A Schur complement for the spin-1 XXZ model on an open chain of four sites

The bonds ⟨ij⟩ are 1–2, 2–3, 3–4. H = Σ J [SᵢˣSⱼˣ + SᵢʸSⱼʸ + Δ SᵢᶻSⱼᶻ], in the sector whose total Sᶻ is N below its maximum. Enclose the lowest eigenvalue E₀ for
  (a) N = 3; J = 2; Δ = 4
  (b) N = 3; J = 2 on 2–3 and 6 elsewhere; Δ = 4

Bounds, including intermediate ones, are rounded outwards (lower ones down, upper ones up). Percentages come from the rounded numbers as printed.

(a) Turn sites 1 and 3 by π about z, which reverses the sign of the transverse terms (Marshall). Label each site by its number m of steps down from Sᶻ = 1, and write each coefficient as ψ times the root of the product of the binomial coefficients C(2, m). No off-diagonal element is positive, so by Perron–Frobenius some ground state is nonnegative and has every symmetry. Up to the site permutation (1 4)(2 3), the amplitudes (with their weights) are ψ₁ on 2100 (4), ψ₂ on 2010 (4), ψ₃ on 2001 (4), ψ₄ on 1200 (4), ψ₅ on 1110 (16), ψ₆ on 1101 (16), ψ₇ on 1020 (4), ψ₈ on 0210 (4). The weight w counts the configurations that share an amplitude, times that product. H is symmetric for the squared norm Σ wψ², and ⟨H⟩ = Σ wψ(Hψ)/Σ wψ². On the amplitudes, H acts as
  (Hψ)₁ = 8ψ₁ − 2ψ₂ − 2ψ₄
  (Hψ)₂ = −2ψ₁ − 8ψ₂ − 2ψ₃ − 4ψ₅
  (Hψ)₃ = −2ψ₂ − 4ψ₆
  (Hψ)₄ = −2ψ₁ − 4ψ₅
  (Hψ)₅ = −ψ₂ − ψ₄ − 2ψ₆ − ψ₇ − ψ₈
  (Hψ)₆ = −ψ₃ − 2ψ₅ − 2ψ₆ − ψ₇
  (Hψ)₇ = −4ψ₅ − 4ψ₆ − 16ψ₇ − 2ψ₈
  (Hψ)₈ = −4ψ₅ − 2ψ₇ − 10ψ₈

Single out ψ₇, which has the lowest diagonal entry. Call its index a, and write Hₐₖ for the coefficient of ψₖ in (Hψ)ₐ. The block Q of the other amplitudes has no positive off-diagonal element. So for any positive vector u, it exceeds the diagonal matrix of the ratios dₖ = (Qu)ₖ/uₖ by a sum of squares. Eliminating those amplitudes then proves H ≥ E, if E is below every dₖ and Σₖ HₐₖHₖₐ/(dₖ − E) ≤ Hₐₐ − E. With u = (1, …, 1) the ratios are 4, −16, −6, −6, −5, −5, −14, and E = −17.71 passes:
  4/(−5 + 17.71) + 4/(−5 + 17.71) + 4/(−14 + 17.71) ≤ 1.7076 ≤ −16 + 17.71 = 1.71.

With u = (1, 1, 1, 1, 1, 1, 3) the ratios are 4, −16, −6, −6, −7, −5, −34/3, and E = −17.38 passes:
  4/(−7 + 17.38) + 4/(−5 + 17.38) + 4/(−34/3 + 17.38) ≤ 1.3700 ≤ −16 + 17.38 = 1.38.

For an upper bound, ψ = (0, 1, 1, 0, 2, 2, 24, 8) has Hψ = (−2, −18, −10, −8, −37, −33, −416, −136) and ⟨H⟩ = (−72 − 40 − 1184 − 1056 − 39936 − 4352)/(4 + 4 + 64 + 64 + 2304 + 256) = −5830/337 ≤ −17.2997. Second-order perturbation theory, Hₐₐ − Σₖ HₐₖHₖₐ/(Hₖₖ − Hₐₐ), gives −16 − 1/4 − 2/7 − 2/3 ≈ −17.202, provably too high.

Hence −17.38 ≤ E₀ ≤ −17.2997, a gap of 6.2% of the trial energy's depth below the best unsymmetrized configuration (at −16). Numerically (uncertified) E₀ ≈ −17.3151, so the lower bound has 81% of the slack.

(b) Now
  (Hψ)₁ = 24ψ₁ − 2ψ₂ − 6ψ₄
  (Hψ)₂ = −2ψ₁ − 24ψ₂ − 6ψ₃ − 12ψ₅
  (Hψ)₃ = −6ψ₂ − 16ψ₃ − 12ψ₆
  (Hψ)₄ = −6ψ₁ + 16ψ₄ − 4ψ₅
  (Hψ)₅ = −3ψ₂ − ψ₄ − 6ψ₆ − ψ₇ − 3ψ₈
  (Hψ)₆ = −3ψ₃ − 6ψ₅ − 2ψ₆ − 3ψ₇
  (Hψ)₇ = −4ψ₅ − 12ψ₆ − 32ψ₇ − 6ψ₈
  (Hψ)₈ = −12ψ₅ − 6ψ₇ − 26ψ₈

Single out ψ₇. With u = (1, 2, 2, 1, 1, 1, 5) the ratios are 14, −37, −28, 6, −28, −14, −142/5, and E = −37.77 passes:
  4/(−28 + 37.77) + 36/(−14 + 37.77) + 36/(−142/5 + 37.77) ≤ 5.7660 ≤ −32 + 37.77 = 5.77.

With u = (1, 6, 4, 1, 4, 4, 22) the ratios are 6, −109/3, −37, −6, −109/4, −11, −310/11, and E = −37.58 passes:
  4/(−109/4 + 37.58) + 36/(−11 + 37.58) + 36/(−310/11 + 37.58) ≤ 5.5722 ≤ −32 + 37.58 = 5.58.

For an upper bound, ψ = (0, 3, 2, 0, 2, 2, 19, 12) has Hψ = (−6, −108, −74, −8, −76, −79, −712, −450) and ⟨H⟩ = (−1296 − 592 − 2432 − 2528 − 54112 − 21600)/(36 + 16 + 64 + 64 + 1444 + 576) = −2064/55 ≤ −37.5272. Second-order perturbation theory gives −32 − 1/8 − 6/5 − 6 = −39.325, provably too low.

Hence −37.58 ≤ E₀ ≤ −37.5272, a gap of 0.96% of the trial energy's depth below the best unsymmetrized configuration (at −32). Numerically E₀ ≈ −37.5370, so the lower bound has 81% of the slack.